Raising a lower bound a few operators at a time: 8 electrons in 6 orbitals of methylglyoxal with the three bonds at C4 each 8° out of plane

Methylglyoxal (C₃H₄O₂, SMILES CC(=O)C=O, with its heavy atoms numbered from the left), with the three bonds at C4 each 8° out of plane. Bond lengths in Å: C4–O5 1.20; C4–H9 1.10. We keep 8 electrons in 6 delocalized RHF/6-31G* orbitals, named by their main parts, and freeze the other 30. Filled in the mean field: 1 = sp(O5), 2 = σ(C4–H9) − p(O5), 3 = π(C4–O5), 4 = σ(C4–H9) + p(O5). Empty: 5 = π*(C4–O5), 6 = σ*(C4–H9).

Let a_p and b_p remove an up and a down electron from orbital p, and E_pq = a_p†a_q + b_p†b_q. Then H = Σ h_pq E_pq + ½ Σ (pq|rs) (E_pq E_rs − δ_qr E_ps) is defined by these rounded integrals, with h_pq = h_qp and (pq|rs) = (qp|rs) = (rs|pq). Any others are set to zero. That can drop small repulsion integrals, apart from their mean field, which we add to h. With that and the rounding, this H is only a model of the active space. Energies are in millihartree.
h11 = −4651, h22 = −3560, h33 = −4064, h44 = −4142, h55 = −3480, h66 = −2466, h12 = −210, h14 = −73, h16 = 34, h24 = 447, h25 = 27, h26 = −252, h34 = −26, h35 = 572, h36 = 45, h45 = −1, h46 = −325, h56 = −104
(11|11) = 839, (11|22) = 359, (11|33) = 567, (11|44) = 642, (11|55) = 492, (11|66) = 303, (22|22) = 596, (22|33) = 402, (22|44) = 418, (22|55) = 460, (22|66) = 584, (33|33) = 578, (33|44) = 542, (33|55) = 530, (33|66) = 371, (44|44) = 644, (44|55) = 484, (44|66) = 372, (55|55) = 562, (55|66) = 445, (66|66) = 629
(12|12) = 46, (13|13) = 58, (14|14) = 93, (15|15) = 54, (16|16) = 13, (23|23) = 17, (24|24) = 101, (25|25) = 31, (26|26) = 128, (34|34) = 23, (35|35) = 157, (36|36) = 10, (45|45) = 17, (46|46) = 41, (56|56) = 26
(11|12) = 103, (11|14) = 41, (11|16) = 12, (11|24) = −135, (11|25) = −7, (11|26) = 17, (11|34) = 9, (11|35) = −192, (11|36) = −14, (11|46) = 87, (11|56) = 26, (22|12) = −52, (22|14) = −37, (22|16) = −16, (22|24) = 78, (22|25) = 6, (22|26) = 36, (22|35) = 53, (22|46) = −9, (22|56) = −12, (33|12) = 33, (33|14) = 16, (33|16) = −6, (33|24) = −81, (33|25) = −9, (33|26) = 57, (33|35) = −88, (33|46) = 57, (33|56) = 22, (44|12) = 47, (44|14) = 23, (44|24) = −112, (44|26) = 16, (44|34) = 8, (44|35) = −128, (44|36) = −9, (44|46) = 67, (44|56) = 17, (55|16) = −15, (55|24) = −26, (55|25) = −15, (55|26) = 89, (55|45) = −8, (55|46) = 48, (55|56) = 12, (66|12) = −65, (66|14) = −28, (66|16) = −9, (66|24) = 100, (66|25) = 13, (66|26) = 15, (66|35) = 80, (66|36) = 6, (66|46) = −34, (66|56) = −15
(12|14) = −15, (12|24) = −53, (12|26) = −9, (12|35) = −56, (12|46) = 20, (12|56) = 8, (13|15) = −50, (13|23) = 8, (13|25) = −12, (14|16) = 22, (14|24) = −7, (14|26) = 7, (14|35) = −19, (14|46) = 10, (15|23) = −17, (15|56) = −7, (16|26) = −25, (16|35) = −14, (16|46) = −7, (23|25) = 13, (23|34) = −6, (23|36) = 7, (23|45) = 12, (23|56) = 14, (24|25) = 6, (24|26) = −10, (24|35) = 80, (24|46) = −42, (24|56) = −17, (25|26) = −13, (25|34) = 10, (25|36) = 12, (25|45) = 6, (25|46) = −9, (25|56) = 17, (26|35) = 43, (26|36) = 7, (26|45) = −9, (26|46) = 48, (26|56) = 14, (34|35) = −8, (34|45) = −13, (35|36) = 12, (35|46) = −28, (35|56) = −12, (36|56) = 12, (45|56) = 9, (46|56) = 11

E₀ is the lowest energy of this finite-basis H for 8 electrons with total spin 0. ⟨H⟩ is linear in the moments γ_pq = ⟨E_pq⟩ and Γ(pq|rs) = ⟨E_pq E_rs⟩ − δ_qr γ_ps, the spin-free one- and two-electron reduced density matrices (RDMs). As H is real, we can take the state to be real, with γ_pq = γ_qp and Γ(pq|rs) = Γ(rs|pq) = Γ(qp|sr). Minimizing ⟨H⟩ over all values of the moments that meet a chosen set of necessary conditions is a semidefinite program, and gives a lower bound (the variational 2-RDM method, or bootstrap).

Our operators are the excitations E_pq, the triplet excitations M_pq = √6 b_p†a_q, the singlet pairs S_pq = b_q a_p + b_p a_q, the triplet pairs T_pq = √6 a_q a_p, the hole pairs S† and T†, and c_p = √2 a_p and c†. The square roots only clear fractions. Averaging a state over all directions of its spin leaves γ and Γ unchanged, so we always do so, for trial states too. Then γ and Γ determine the averages of our operators' products. Normal ordering gives
⟨E_pq†E_rs⟩ = δ_pr γ_qs + Γ(qp|rs)
⟨M_pq†M_rs⟩ = 3δ_pr γ_qs − Γ(qp|rs) − 2Γ(qs|rp)
⟨S_pq†S_rs⟩ = Γ(pr|qs) + Γ(ps|qr)
⟨T_pq†T_rs⟩ = Γ(pr|qs) − Γ(ps|qr)
For holes, add 2δ_pq w_rs + 2δ_rs w_pq − δ_ps w_rq − δ_rq w_ps to each Γ(pq|rs), where w = δ − γ.

The N-representability conditions that we impose are:
- Sum rules, two for the number of electrons and one for the total spin: Σ γ_pp = 8, Σ_r Γ(pq|rr) = 7γ_pq and Σ_r Γ(pr|rq) = −2γ_pq.
- Box bounds: 0 ≤ γ_pp ≤ 2, 0 ≤ Γ(pp|qq) ≤ 4, and any other γ is within ±1 and Γ within ±2.
- ⟨A†A⟩ ≥ 0 for each single operator A above.
- The square O†O has ⟨O†O⟩ ≥ 0 for every real combination O of the operators in a chosen basis, so that their moment matrix ⟨A†B⟩ is positive semidefinite. It has a block for each type of operator, and the constant 1 counts as type E. Complete blocks give the P (S, T), Q (S†, T†) and G (E, M) conditions.

This H is small enough to diagonalize, so we do that first. To make a trial state, we take the main kets of the exact lowest state, and optimize and round their amplitudes. This trial state, which we don't normalize, gives an upper bound. In its kets, pq creates the singlet pair a_p†b_q† + a_q†b_p†, and pp creates a_p†b_p†.
ψ = 500|11 22 33 44⟩ − 89|11 22 44 55⟩ − 34|11 33 44 66⟩ + 16|11 24 33 66⟩ + 15|11 22 35 44⟩ − 13|22 33 44 55⟩ − 12|11 22 33 66⟩ + 9|11 22 35 46⟩ − 9|11 33 44 55⟩ + 7|11 23 44 56⟩ + 7|11 44 55 66⟩ − 6|11 22 33 55⟩ − 6|11 26 35 44⟩ − 6|12 33 44 66⟩ − 5|11 22 44 56⟩ + 5|11 33 44 56⟩ − 4|11 22 33 46⟩ − 4|11 22 46 55⟩ − 4|11 24 33 56⟩ + 3|11 26 44 55⟩ − 3|14 22 33 66⟩ + 3|16 22 35 44⟩ + 2|11 23 44 66⟩ − 2|11 24 55 66⟩ − 2|11 35 44 66⟩ − 2|22 33 44 66⟩ + |12 44 55 66⟩
Its energy is U ≈ −19183.074, and its correlation energy, counted from its first ket, is 50. The orbitals hold 2.00, 1.99, 1.93, 1.99, 0.07 and 0.02 electrons. By the gap we mean U minus the lower bound, and by a gain or loss a rise or fall of the lower bound. We also solve with complete blocks beforehand, and use that bound and E₀ to judge our progress and decide when to stop.

We start from 93 operators, and add 8 by a quick search that, after each solve, takes the candidate with the highest estimated gain per operator. That gives this basis:
Complete blocks: c, c†
Block E: all but E12, E13, E15, E31, E34, E42, E51, E54, E61 and E64
Block M: all but M12, M16, M21, M24, M31, M34, M42, M43, M45, M46, M51, M54, M61 and M64
Block S: all but S12, S13, S15, S16, S24, S34, S45 and S46
Block S†: all but S12†, S13†, S15†, S16†, S24†, S34†, S45† and S46†
Block T: T14, T23, T25, T26, T35, T36, T56
Block T†: T14†, T23†, T25†, T26†, T35†, T36†, T56†
The bound is then −19269.3.

At each step we look for single operators or small groups that would rule out the current minimizer, and shortlist them, mainly by cheap estimates that use ψ. We try each candidate by solving again, and keep the one that raises the bound most per operator. Those that we show or work through are picked afterwards: the winner, and a sample that favours large gains and violations. Choices are made before rounding, and ties or very near ties are broken arbitrarily. Gains, losses and computed bounds follow from the rounded gaps, so a very small gain or loss shows as zero. Moments, matrix entries, weights and other diagnostics are each rounded from unrounded values, so they can disagree in the last digits, or show as zero when small. Numbers are computed in floating point unless they are called proved. Proved bounds are rounded outwards, and the windows between them come from the printed numbers, as do percentages. By the minimizer we mean the optimal moments, taken near their analytic centre if they aren't unique.

In tables, O combines the new operators, and perhaps some already in the basis, so that its square has a negative average at the minimizer.

Steps 1 to 11, showing only what we keep:
step | gap | add | O | ⟨O†O⟩ | in ψ | gain
1 | 86.2 | E42 | E35 + E42 | −0.83 | 0.075 | 32.8
2 | 53.4 | S24† | S24† + S35† | −0.69 | 0.014 | 13.5
3 | 39.9 | E15 | E15 − 0.9 E32 | −0.66 | 0.056 | 11.0
4 | 28.89 | E64 | E26 − 0.6 E35 + 0.15 E64 | −0.027 | 0.035 | 7.18
5 | 21.71 | E12 | E12 − 0.8 E35 | −0.23 | 0.047 | 5.61
6 | 16.10 | S12† | S12† − 0.7 S22† − 0.1 S66† | −0.063 | 0.0074 | 4.13
7 | 11.97 | M45 | M45 − 0.8 M25 | −0.068 | 0.012 | 1.86
8 | 10.11 | S24 | S66 + 0.1 S22 + 0.1 S24 + 0.04 S44 | −0.014 | 0.010 | 1.11
9 | 9.00 | E61 | E26 + E35 + 0.8 E46 + 0.2 E53 + 0.15 E62 − 0.08 E61 | −0.0070 | 0.012 | 1.09
10 | 7.91 | E54 | E36 + 0.3 E25 − 0.3 E26 + 0.06 E54 | −0.0063 | 0.0052 | 0.77
11 | 7.14 | T34† | T34† + 0.7 T23† | −0.020 | 0.0051 | 0.47

The dual solution is a certificate: it writes ⟨H⟩ as the bound plus nonnegative terms, such as weighted squares. A term's slack is its value in ψ, so the slacks add up to the gap and show where the bound, or ψ, falls short. In a tight certificate, an operator's square can therefore have a large weight only if the operator nearly annihilates ψ. A certificate's split into squares isn't unique, so squares that we quote in different places can come from different splits.

Step 12. The gap is 6.67. We try 24 candidates, and show 10.
The off-diagonal moments that lower the minimizer's energy most, relative to ψ, are Γ(11|46) = −0.042 (−0.020 in ψ; coefficient 174 in ⟨H⟩, counting every term with this moment), γ35 = 0.0435 (0.0460 in ψ; coefficient 1144 in ⟨H⟩), Γ(35|46) = 0.11 (0.07 in ψ; coefficient −56 in ⟨H⟩) and Γ(15|15) = −0.09 (−0.05 in ψ; coefficient 54 in ⟨H⟩).
add | O | ⟨O†O⟩ | in ψ | gain
E34 | E36 + 0.7 E25 + 0.4 E43 − 0.3 E34 + 0.03 E52 | −0.0029 | 0.0061 | 0.08
E51 | E15 − 0.4 E23 − 0.2 E65 + 0.05 E51 | −0.0033 | 0.0037 | 0.20
M16 | M16 + 0.9 M35 − 0.16 M53 | −0.019 | 0.0022 | 0.06
M46 | M35 − 0.9 M46 − 0.2 M53 | −0.052 | 0.010 | 0.25
M51 | M15 + 0.3 M25 − 0.04 M51 | −0.0056 | 0.0016 | 0.43
S12 | S66 + 0.08 S22 + 0.08 S24 − 0.04 S12 + 0.03 S44 | −0.0015 | 0.0026 | 0.19
S34† | S34† + 0.5 S44† − 0.05 S56† | −0.012 | 0.0029 | 0.31
T13† | T13† − 0.8 T34† | −0.018 | 0.0026 | 0.27
T45† | T45† − 0.8 T25† − 0.3 T36† | −0.017 | 0.0032 | 0.46
T46† | T35† + 0.9 T46† | −0.010 | 0.0031 | 0.11
We keep T45†, which puts a triplet pair into σ(C4–H9) + p(O5) and π*(C4–O5). Since T45† puts an electron into the nearly full σ(C4–H9) + p(O5), it nearly annihilates ψ, and its square averages to only 0.012 there. The new certificate has T45† in the square of T45† − 0.77 T25† − 0.58 T34† − 0.23 T36† + …, with weight 33, and its cross terms with T45† supply 154 of the coefficient 894 of γ24 in ⟨H⟩.

Step 13. The gap is 6.21. We try 24 candidates, and show 12.
Terms with most slack, taking at most one from each block: the square of E66 + E35 + 0.95 E22 − 2.38 + … with weight 79 has 1.0; the square of S11† + 0.44 S22† + 0.29 S44† + 0.24 S24† + … with weight 142 has 0.7.
(a) The minimizer has Γ(15|51) = −0.074 (−0.068 in ψ; coefficient 54 in ⟨H⟩) and Γ(15|32) = 0.005 (0.000 in ψ; coefficient −34 in ⟨H⟩). For A = E15, B = E23, C = E65 and D = E51,
⟨A†A⟩ = γ55 + Γ(15|51) = 0.0048
⟨A†B⟩ = Γ(15|32) = 0.0051, ⟨B†B⟩ = γ33 + Γ(23|32) = 0.019
⟨A†C⟩ = Γ(15|56) = 0.0017, ⟨B†C⟩ = Γ(23|56) = −0.026, ⟨C†C⟩ = γ55 + Γ(56|65) = 0.069
⟨A†D⟩ = Γ(15|15) = −0.092, ⟨B†D⟩ = Γ(15|23) = 0.006, ⟨C†D⟩ = Γ(15|65) = 0.00, ⟨D†D⟩ = γ11 + Γ(15|51) = 1.92
So O = A − 0.5B − 0.2C + 0.05D has ⟨O†O⟩ = −0.0034, against 0.0044 in ψ.
Adding E51 gains 0.19.
(b) The minimizer has Γ(34|65) = −0.014 (0.005 in ψ; coefficient 0 in ⟨H⟩) and Γ(33|55) = 0.025 (0.010 in ψ). For A = M35, B = M46 and C = M53,
⟨A†A⟩ = 3γ55 − 2Γ(33|55) − Γ(35|53) = 0.19
⟨A†B⟩ = −2Γ(34|65) − Γ(35|64) = 0.049, ⟨B†B⟩ = 3γ66 − 2Γ(44|66) − Γ(46|64) = 0.02
⟨A†C⟩ = −3Γ(35|35) = 1.02, ⟨B†C⟩ = −Γ(35|46) − 2Γ(36|45) = −0.09, ⟨C†C⟩ = 3γ33 − 2Γ(33|55) − Γ(35|53) = 5.75
So O = A − 0.9B − 0.2C has ⟨O†O⟩ = −0.092, against 0.010 in ψ.
Adding M46 gains 0.60.
Gains from other candidates: M16 → 0.05; M24 → 0.09; M64 → 0.07; S13† → 0.18; S34† → 0.21; S45† → 0.24; S46† → 0.09; T12† → 0.07; T13† → 0.26; T46† → 0.05.
We keep M46, which moves an electron from σ*(C4–H9) to σ(C4–H9) + p(O5) and flips its spin. Since M46 puts an electron into the nearly full σ(C4–H9) + p(O5), it nearly annihilates ψ, and its square averages to only 0.010 there. The new certificate has M46 in the square of M22 − 0.94 M35 + 0.81 M66 + 0.57 M46 − 0.18 M45 + …, with weight 18, and its cross terms with M46 supply 7.6 of the coefficient 34 of Γ(44|56) in ⟨H⟩.

Step 14. The gap is 5.61. We try 24 candidates, and show 11.
(a) The minimizer has Γ(13|52) = 0.017 (0.000 in ψ; coefficient −24 in ⟨H⟩) and γ55 = 0.078 (0.069 in ψ). For A = S15† and B = S23†,
⟨A†A⟩ = 2 − γ11 − γ55 + Γ(11|55) + Γ(15|51) = 0
⟨A†B⟩ = Γ(12|53) + Γ(13|52) = 0.015, ⟨B†B⟩ = 2 − γ22 − γ33 + Γ(22|33) + Γ(23|32) = 0.011
So O = A − 0.7B has ⟨O†O⟩ = −0.016, against 0.0022 in ψ.
Adding S15† gains 0.30.
(b) The minimizer has γ45 = 0.013 (0.000 in ψ; coefficient −2 in ⟨H⟩). For A = S12†, B = S45†, C = S44† and D = S36†,
⟨A†A⟩ = 2 − γ11 − γ22 + Γ(11|22) + Γ(12|21) = 0.0035
⟨A†B⟩ = Γ(14|25) + Γ(15|24) = −0.00219, ⟨B†B⟩ = 2 − γ44 − γ55 + Γ(44|55) + Γ(45|54) = 0.0059
⟨A†C⟩ = 2Γ(14|24) = −0.0035, ⟨B†C⟩ = −2γ45 + 2Γ(44|45) = −0.0019, ⟨C†C⟩ = 4 − 4γ44 + 2Γ(44|44) = 0.0073
⟨A†D⟩ = Γ(13|26) + Γ(16|23) = −0.0008, ⟨B†D⟩ = Γ(34|65) + Γ(35|64) = −0.0140, ⟨C†D⟩ = 2Γ(34|64) = −0.0001, ⟨D†D⟩ = 2 − γ33 − γ66 + Γ(33|66) + Γ(36|63) = 0.059
So O = A + B + 0.6C + 0.2D has ⟨O†O⟩ = −0.0024, against 0.0038 in ψ.
Adding S45† gains 0.06.
(c) The minimizer has γ66 = 0.0227 (0.0194 in ψ). For A = T46† and B = T26†,
⟨A†A⟩ = 6 − 3γ44 − 3γ66 + Γ(44|66) − Γ(46|64) = 0
⟨A†B⟩ = −3γ24 + Γ(24|66) − Γ(26|64) = −0.0044, ⟨B†B⟩ = 6 − 3γ22 − 3γ66 + Γ(22|66) − Γ(26|62) = 0.001
So O = A + 0.9B has ⟨O†O⟩ = −0.0071, against 0.0052 in ψ.
Adding T46† gains 0.16.
Gains from other candidates: E13 → 0.29; E51 → 0.23; M12 → 0.22; M16 → 0.07; M51 → 0.25; M54 → 0.05; T13† → 0.26; T24† → 0.09.
We keep S15†, which puts a singlet pair into sp(O5) and π*(C4–O5).

Step 15. The gap is 5.31. We try 25 candidates, and show 9.
Slack in each block or other part of the certificate, leaving out any that rounds to zero: E 3.2, M 0.5, S 0.2, S† 1.0, T† 0.4.
The minimizer has Γ(33|55) = 0.021 (0.010 in ψ) and Γ(15|36) = 0.008 (−0.011 in ψ; coefficient 0 in ⟨H⟩). For A = M16, B = M35, C = M53 and D = M62,
⟨A†A⟩ = 3γ66 − 2Γ(11|66) − Γ(16|61) = 0.0077
⟨A†B⟩ = −2Γ(13|56) − Γ(16|53) = −0.0009, ⟨B†B⟩ = 3γ55 − 2Γ(33|55) − Γ(35|53) = 0.1916
⟨A†C⟩ = −2Γ(15|36) − Γ(16|35) = −0.057, ⟨B†C⟩ = −3Γ(35|35) = 1.025, ⟨C†C⟩ = 3γ33 − 2Γ(33|55) − Γ(35|53) = 5.75
⟨A†D⟩ = −3Γ(16|26) = −0.10, ⟨B†D⟩ = −2Γ(25|36) − Γ(26|35) = 0.15, ⟨C†D⟩ = −2Γ(23|56) − Γ(26|53) = 0.04, ⟨D†D⟩ = 3γ22 − 2Γ(22|66) − Γ(26|62) = 5.93
So O = A − B + 0.2C + 0.04D has ⟨O†O⟩ = −0.012, against 0.0069 in ψ.
Adding M16 gains 0.05.
Other candidates:
add | O | ⟨O†O⟩ | in ψ | gain
E13 | E13 − 0.8 E43 + 0.5 E23 | −0.0080 | 0.0035 | 0.11
E51 | E15 − 0.5 E23 − 0.2 E65 + 0.05 E51 | −0.0037 | 0.0044 | 0.23
M43 | M11 − 0.8 M43 − 0.6 M33 | −0.017 | 0.014 | 0.14
M54 | M45 + 0.8 M15 − 0.5 M26 + 0.05 M62 + 0.04 M63 − 0.02 M54 | −0.0010 | 0.0070 | 0.04
M64 | M46 + 0.8 M26 − 0.5 M55 − 0.3 M25 − 0.1 M62 − 0.07 M64 | −0.010 | 0.011 | 0.24
S34 | S66 − 0.24 S56 + 0.08 S22 + 0.08 S24 + 0.034 S44 + 0.023 S34 | −0.00039 | 0.0037 | 0.02
S13† | S13† + S14† | −0.016 | 0.0002 | 0.24
T12† | T35† + 0.9 T12† | −0.021 | 0.0018 | 0.28
We keep T12†, which puts a triplet pair into sp(O5) and σ(C4–H9) − p(O5). The new certificate has T12† in the square of T14† − 0.59 T12† − 0.1 T45† − 0.07 T35† + …, with weight 70, and its cross terms with T12† supply −83 of the coefficient −270 of Γ(11|24) in ⟨H⟩.

Step 16. The gap is 5.03. We try 25 candidates, and show 7.
(a) The minimizer has Γ(46|46) = −0.070 (−0.046 in ψ; coefficient 41 in ⟨H⟩) and Γ(26|46) = −0.071 (−0.062 in ψ; coefficient 96 in ⟨H⟩). For A = M46, B = M26, C = M62 and D = M64,
⟨A†A⟩ = 3γ66 − 2Γ(44|66) − Γ(46|64) = 0.0187
⟨A†B⟩ = −2Γ(24|66) − Γ(26|64) = 0.0174, ⟨B†B⟩ = 3γ66 − 2Γ(22|66) − Γ(26|62) = 0.0464
⟨A†C⟩ = −3Γ(26|46) = 0.2128, ⟨B†C⟩ = −3Γ(26|26) = 0.442, ⟨C†C⟩ = 3γ22 − 2Γ(22|66) − Γ(26|62) = 5.93
⟨A†D⟩ = −3Γ(46|46) = 0.210, ⟨B†D⟩ = −3Γ(26|46) = 0.213, ⟨C†D⟩ = 3γ24 − 2Γ(24|66) − Γ(26|64) = 0.00, ⟨D†D⟩ = 3γ44 − 2Γ(44|66) − Γ(46|64) = 5.93
So O = A + 0.8B − 0.1C − 0.07D has ⟨O†O⟩ = −0.0019, against 0.0082 in ψ.
Adding M64 gains 0.30.
(b) The minimizer has Γ(13|41) = −0.0036 (−0.0007 in ψ; coefficient 0 in ⟨H⟩). For A = M11, B = M43 and C = M33,
⟨A†A⟩ = 3γ11 − 3Γ(11|11) = 0.0006
⟨A†B⟩ = −Γ(11|34) − 2Γ(13|41) = 0.0092, ⟨B†B⟩ = 3γ33 − 2Γ(33|44) − Γ(34|43) = 0.021
⟨A†C⟩ = −Γ(11|33) − 2Γ(13|31) = 0, ⟨B†C⟩ = −3Γ(33|34) = −0.014, ⟨C†C⟩ = 3γ33 − 3Γ(33|33) = 0.015
So O = A − 0.6B − 0.4C has ⟨O†O⟩ = −0.0072, against 0.0081 in ψ.
Adding M43 gains 0.19.
Gains from other candidates: M51 → 0.25; M54 → 0.04; S12 → 0.14; S16 and S46 → 0.03; T13† → 0.25.
We keep M64, which moves an electron from σ(C4–H9) + p(O5) to σ*(C4–H9) and flips its spin.

Step 17. The gap is 4.73. We try 26 candidates, and show 11.
(a) The minimizer has Γ(15|32) = 0.005 (0.000 in ψ; coefficient −34 in ⟨H⟩) and Γ(15|51) = −0.072 (−0.068 in ψ; coefficient 54 in ⟨H⟩). For A = E15, B = E23, C = E65 and D = E51,
⟨A†A⟩ = γ55 + Γ(15|51) = 0.0045
⟨A†B⟩ = Γ(15|32) = 0.0051, ⟨B†B⟩ = γ33 + Γ(23|32) = 0.0159
⟨A†C⟩ = Γ(15|56) = −0.0020, ⟨B†C⟩ = Γ(23|56) = −0.0254, ⟨C†C⟩ = γ55 + Γ(56|65) = 0.068
⟨A†D⟩ = Γ(15|15) = −0.086, ⟨B†D⟩ = Γ(15|23) = 0.000, ⟨C†D⟩ = Γ(15|65) = 0.003, ⟨D†D⟩ = γ11 + Γ(15|51) = 1.92
So O = A − 0.5B − 0.2C + 0.04D has ⟨O†O⟩ = −0.0020, against 0.0037 in ψ.
Adding E51 gains 0.15.
(b) The minimizer has Γ(14|33) = −0.006 (0.002 in ψ; coefficient 32 in ⟨H⟩) and Γ(13|34) = 0.005 (−0.001 in ψ; coefficient 0 in ⟨H⟩). For A = T13† and B = T34†,
⟨A†A⟩ = 6 − 3γ11 − 3γ33 + Γ(11|33) − Γ(13|31) = 0
⟨A†B⟩ = 3γ14 + Γ(13|34) − Γ(14|33) = 0.011, ⟨B†B⟩ = 6 − 3γ33 − 3γ44 + Γ(33|44) − Γ(34|43) = 0.006
So O = A − 0.8B has ⟨O†O⟩ = −0.014, against 0.0026 in ψ.
Adding T13† gains 0.27.
Gains from other candidates: M21 → 0.15; M43 → 0.15; M51 → 0.20; S12 → 0.10; S46 → 0.02; S34† → 0.10; S45† → 0.04; T24† → 0.14; T46† → 0.07.
We keep T13†, which puts a triplet pair into sp(O5) and π(C4–O5). To see why T13† and T56† go together, note that T13†|16 22 35 44⟩ = −T56†|11 22 33 44⟩. These kets have amplitudes 3 and 500 in ψ, so they cancel in T13† + 0.006 T56†. Its square averages to 0.000022 in ψ, against 0.00023 for T13† alone. The new certificate has T13† in the square of T13† − 0.26 T34† + 0.16 T25† + 0.1 T23† + …, with weight 47, and its cross terms with T13† supply 24 of the coefficient 32 of Γ(14|33) in ⟨H⟩.

Step 18. The gap is 4.46. We try 25 candidates, and show 6.
Terms with most slack: the square of E35 + 0.79 E66 + 0.69 E56 − 1.91 + … with weight 46 has 0.7; the square of S11† + 0.44 S22† + 0.25 S44† + 0.23 S24† + … with weight 147 has 0.5.
Off the diagonal, the energy is lowered most by Γ(26|26) = −0.149 (−0.135 in ψ; coefficient 128 in ⟨H⟩), Γ(15|15) = −0.081 (−0.050 in ψ; coefficient 54 in ⟨H⟩), Γ(11|46) = −0.028 (−0.020 in ψ; coefficient 174 in ⟨H⟩) and Γ(35|46) = 0.083 (0.068 in ψ; coefficient −56 in ⟨H⟩).
add | O | ⟨O†O⟩ | in ψ | gain
E51 | E15 − 0.4 E23 − 0.2 E65 + 0.04 E51 | −0.0010 | 0.0030 | 0.07
M43 | M11 − 0.8 M43 − 0.7 M33 − 0.2 M35 + 0.1 M65 | −0.012 | 0.013 | 0.14
S12 | S66 + 0.08 S22 + 0.07 S24 − 0.03 S12 + 0.03 S44 | −0.0016 | 0.0017 | 0.09
S13† | S13† + S14† | −0.010 | 0.0002 | 0.18
T16† | T35† − 0.6 T16† | −0.0023 | 0.0032 | 0.04
T24† | T14† + 0.6 T24† | −0.0029 | 0 | 0.17
We keep S13†, which puts a singlet pair into sp(O5) and π(C4–O5).

Step 19. The gap is 4.28. We try 26 candidates, and show 10.
(a) For A = M11 and B = M21,
⟨A†A⟩ = 3γ11 − 3Γ(11|11) = 0.0006
⟨A†B⟩ = −3Γ(11|12) = −0.0082, ⟨B†B⟩ = 3γ11 − 2Γ(11|22) − Γ(12|21) = 0.045
So O = A + 0.2B has ⟨O†O⟩ = −0.00088, against 0.00031 in ψ.
Adding M21 gains 0.10.
(b) The minimizer has γ55 = 0.075 (0.069 in ψ) and γ12 = 0.0037 (0.0025 in ψ; coefficient −420 in ⟨H⟩). For A = T14†, B = T35† and C = T24†,
⟨A†A⟩ = 6 − 3γ11 − 3γ44 + Γ(11|44) − Γ(14|41) = 0.0009
⟨A†B⟩ = Γ(13|45) − Γ(15|43) = 0, ⟨B†B⟩ = 6 − 3γ33 − 3γ55 + Γ(33|55) − Γ(35|53) = 0.001
⟨A†C⟩ = −3γ12 + Γ(12|44) − Γ(14|42) = −0.0049, ⟨B†C⟩ = Γ(23|45) − Γ(25|43) = −0.0043, ⟨C†C⟩ = 6 − 3γ22 − 3γ44 + Γ(22|44) − Γ(24|42) = 0.008
So O = A + 0.9B + 0.8C has ⟨O†O⟩ = −0.0072, against 0.0014 in ψ.
Adding T24† gains 0.17.
(c) The minimizer has Γ(13|14) = −0.0017 (0.0000 in ψ; coefficient 0 in ⟨H⟩) and Γ(13|13) = 0.014 (0.009 in ψ; coefficient 58 in ⟨H⟩). For A = S34†, B = S11† and C = S33†,
⟨A†A⟩ = 2 − γ33 − γ44 + Γ(33|44) + Γ(34|43) = 0
⟨A†B⟩ = 2Γ(13|14) = −0.0033, ⟨B†B⟩ = 4 − 4γ11 + 2Γ(11|11) = 0.007
⟨A†C⟩ = −2γ34 + 2Γ(33|34) = 0.003, ⟨B†C⟩ = 2Γ(13|13) = 0.028, ⟨C†C⟩ = 4 − 4γ33 + 2Γ(33|33) = 0.13
So O = A + 0.9B − 0.2C has ⟨O†O⟩ = −0.0064, against 0.0018 in ψ.
Adding S34† gains 0.08.
Gains from other candidates: E13 → 0.02; E34 → 0.02; E51 → 0.05; M16 → 0.04; M24 and M42 → 0.30; M54 → 0.07; S12 → 0.13.
We keep T24†, which puts a triplet pair into σ(C4–H9) − p(O5) and σ(C4–H9) + p(O5). The new certificate has T24† in the square of T14† − 0.41 T12† + 0.33 T26† + 0.32 T24† + …, with weight 86, and its cross terms with T24† supply 55 of the coefficient 94 of Γ(12|44) in ⟨H⟩.

Step 20. The gap is 4.11. We try 26 candidates, and show 9.
(a) The minimizer has Γ(24|55) = −0.005 (0.001 in ψ; coefficient −52 in ⟨H⟩) and Γ(44|55) = 0.142 (0.136 in ψ). For A = M45, B = M25, C = M43 and D = M63,
⟨A†A⟩ = 3γ55 − 2Γ(44|55) − Γ(45|54) = 0.01006
⟨A†B⟩ = −2Γ(24|55) − Γ(25|54) = 0.00788, ⟨B†B⟩ = 3γ55 − 2Γ(22|55) − Γ(25|52) = 0.0297
⟨A†C⟩ = 3γ35 − Γ(34|45) − 2Γ(35|44) = −0.0068, ⟨B†C⟩ = −2Γ(24|35) − Γ(25|34) = 0.0067, ⟨C†C⟩ = 3γ33 − 2Γ(33|44) − Γ(34|43) = 0.0203
⟨A†D⟩ = −2Γ(35|46) − Γ(36|45) = −0.108, ⟨B†D⟩ = −Γ(25|36) − 2Γ(26|35) = 0.187, ⟨C†D⟩ = −2Γ(33|46) − Γ(34|63) = 0.043, ⟨D†D⟩ = 3γ33 − 2Γ(33|66) − Γ(36|63) = 5.74
So O = A − 0.6B + 0.4C + 0.03D has ⟨O†O⟩ = −0.0011, against 0.0034 in ψ.
Adding M43 gains 0.14.
(b) The minimizer has γ55 = 0.075 (0.069 in ψ). For A = T15† and B = T25†,
⟨A†A⟩ = 6 − 3γ11 − 3γ55 + Γ(11|55) − Γ(15|51) = 0
⟨A†B⟩ = −3γ12 + Γ(12|55) − Γ(15|52) = −0.0082, ⟨B†B⟩ = 6 − 3γ22 − 3γ55 + Γ(22|55) − Γ(25|52) = 0.027
So O = A + 0.3B has ⟨O†O⟩ = −0.0025, against 0.00060 in ψ.
Adding T15† gains 0.17.
(c) For A = M11 and B = M21,
⟨A†A⟩ = 3γ11 − 3Γ(11|11) = 0.0007
⟨A†B⟩ = −3Γ(11|12) = −0.0089, ⟨B†B⟩ = 3γ11 − 2Γ(11|22) − Γ(12|21) = 0.045
So O = A + 0.2B has ⟨O†O⟩ = −0.0011, against 0.00031 in ψ.
Adding M21 gains 0.15.
Gains from other candidates: E51 → 0.06; M12 → 0.06; M61 → 0.09; S12 → 0.13; T16† → 0.07; T46† → 0.07.
We keep T15†, which puts a triplet pair into sp(O5) and π*(C4–O5).

Step 21. The gap is 3.94. We try 25 candidates, and show 10.
Slack by part: single operators 0.05, E 2.05, M 0.54, S 0.15, S† 0.62, T† 0.53.
(a) The minimizer has Γ(14|15) = −0.0015 (0.0000 in ψ; coefficient 0 in ⟨H⟩) and Γ(13|13) = 0.013 (0.009 in ψ; coefficient 58 in ⟨H⟩). For A = S11†, B = S45† and C = S33†,
⟨A†A⟩ = 4 − 4γ11 + 2Γ(11|11) = 0.0053
⟨A†B⟩ = 2Γ(14|15) = −0.0029, ⟨B†B⟩ = 2 − γ44 − γ55 + Γ(44|55) + Γ(45|54) = 0.006
⟨A†C⟩ = 2Γ(13|13) = 0.0252, ⟨B†C⟩ = 2Γ(34|35) = 0.007, ⟨C†C⟩ = 4 − 4γ33 + 2Γ(33|33) = 0.126
So O = A + 0.6B − 0.2C has ⟨O†O⟩ = −0.0027, against 0.0021 in ψ.
Adding S45† gains 0.08.
(b) The minimizer has Γ(11|55) = 0.145 (0.136 in ψ). For A = M15, B = M25, C = M41 and D = M51,
⟨A†A⟩ = 3γ55 − 2Γ(11|55) − Γ(15|51) = 0.0067
⟨A†B⟩ = −2Γ(12|55) − Γ(15|52) = −0.0085, ⟨B†B⟩ = 3γ55 − 2Γ(22|55) − Γ(25|52) = 0.030
⟨A†C⟩ = −3Γ(14|15) = 0.0044, ⟨B†C⟩ = −Γ(14|25) − 2Γ(15|24) = 0.002, ⟨C†C⟩ = 3γ11 − 2Γ(11|44) − Γ(14|41) = 0.023
⟨A†D⟩ = −3Γ(15|15) = 0.212, ⟨B†D⟩ = −3Γ(15|25) = −0.06, ⟨C†D⟩ = −2Γ(11|45) − Γ(14|51) = −0.05, ⟨D†D⟩ = 3γ11 − 2Γ(11|55) − Γ(15|51) = 5.77
So O = A + 0.2B − 0.2C − 0.04D has ⟨O†O⟩ = −0.0041, against 0.0020 in ψ.
Adding M51 gains 0.26.
Gains from other candidates: E13 → 0.03; E31 → 0.02; E51 → 0.09; M21 → 0.13; M24 → 0.06; M43 → 0.13; S12 → 0.12; S34† → 0.06.
We keep M51, which moves an electron from sp(O5) to π*(C4–O5) and flips its spin. Note that M15|22 33 44 55⟩ = −M51|11 22 33 44⟩. These kets have amplitudes −13 and 500 in ψ, so they cancel in M15 − 0.026 M51. Its square averages to 0.00027 in ψ, against 0.0041 for M15 alone.

Step 22. The gap is 3.68. We try 25 candidates, and show 10.
add | O | ⟨O†O⟩ | in ψ | gain
M12 | M11 − 0.7 M12 − 0.4 M14 + 0.3 M22 − 0.3 M55 | −0.0014 | 0.0061 | 0.04
M24, M42 | M42 + 0.8 M22 + 0.6 M24 + 0.5 M44 | −0.015 | 0.0053 | 0.29
M31 | M13 + 0.2 M23 − 0.2 M36 − 0.2 M41 + 0.15 M31 | −0.0011 | 0.0017 | 0.01
M43 | M45 − 0.6 M25 + 0.6 M43 − 0.3 M23 + 0.03 M63 | −0.0041 | 0.0025 | 0.14
M54 | M45 − 0.4 M25 − 0.3 M26 − 0.03 M54 + 0.03 M62 + 0.03 M63 | −0.0026 | 0.0030 | 0.08
S12 | S66 + 0.07 S22 + 0.07 S24 − 0.04 S12 + 0.03 S44 | −0.0018 | 0.0016 | 0.12
S16† | S14† + 0.9 S16† + 0.5 S11† − 0.3 S35† | −0.0034 | 0.0016 | 0.09
S34† | S34† + 0.9 S11† − 0.2 S33† | −0.0061 | 0.0018 | 0.07
S46† | S11† + 0.8 S46† − 0.2 S33† | −0.0046 | 0.0023 | 0.10
T46† | T46† + 0.9 T35† | −0.0054 | 0.0030 | 0.07
We keep M24 and M42.

With 23 operators added, the bound is −19186.46 and the gap is 3.39. We stop here to keep the program small.

Gains from completing one block: E → 0.08; M → 0.41; S → 0.17; S† → 0.52; T → 0.00; T† → 0.17.
Completing every block, which gives all of P, Q and G, would leave a gap of 2.241. Adding the T1 and T2 conditions as well, ⟨O†O + OO†⟩ ≥ 0 for every cubic O, would leave 0.347.

To see which of the first 18 choices still matter, we take each out of the final basis in turn:
operators | gain when added | loss if removed now
E42 | 32.8 | 0.34
S24† | 13.5 | 1.53
E15 | 11.0 | 0.08
E64 | 7.18 | 2.17
E12 | 5.61 | 0.84
S12† | 4.13 | 1.60
M45 | 1.86 | 0.12
S24 | 1.11 | 0.21
E61 | 1.09 | 0.60
E54 | 0.77 | 0.24
T34† | 0.47 | 1.87
T45† | 0.46 | 1.04
M46 | 0.60 | 1.20
S15† | 0.30 | 0.11
T12† | 0.28 | 0.54
M64 | 0.30 | 0.18
T13† | 0.27 | 0.41
S13† | 0.18 | 0.11

The sum-of-squares certificate for the conditions that we chose, rounded to rational numbers and verified in exact arithmetic, proves E₀ ≥ −19186.47. These are some of its main squares:
weight | operator | slack
316 | E26 + 0.32 E46 + 0.23 E35 − 0.2 E16 + … | 0.19
204 | E66 + 0.91 E35 + 0.85 E22 − 2.64 + … | 0.45
127 | S24† + 0.52 S22† − 0.42 S12† + 0.08 S26† + … | 0.09
93 | M55 − 0.64 M35 + 0.62 M66 + 0.58 M44 + … | 0.17
53 | S22† + 0.7 S44† + 0.22 S33† − 0.15 S12† + … | 0.09
15 | M35 − 0.69 M22 − 0.53 M46 + 0.45 M44 + … | 0.18

With the trial state, we have proved −19186.47 ≤ E₀ ≤ −19183.07, a window of 3.40, or 6.8% of ψ's correlation energy. Our earlier diagonalization gave E₀ ≈ −19183.41, so the lower bound is off by 3.06 and the upper by 0.34.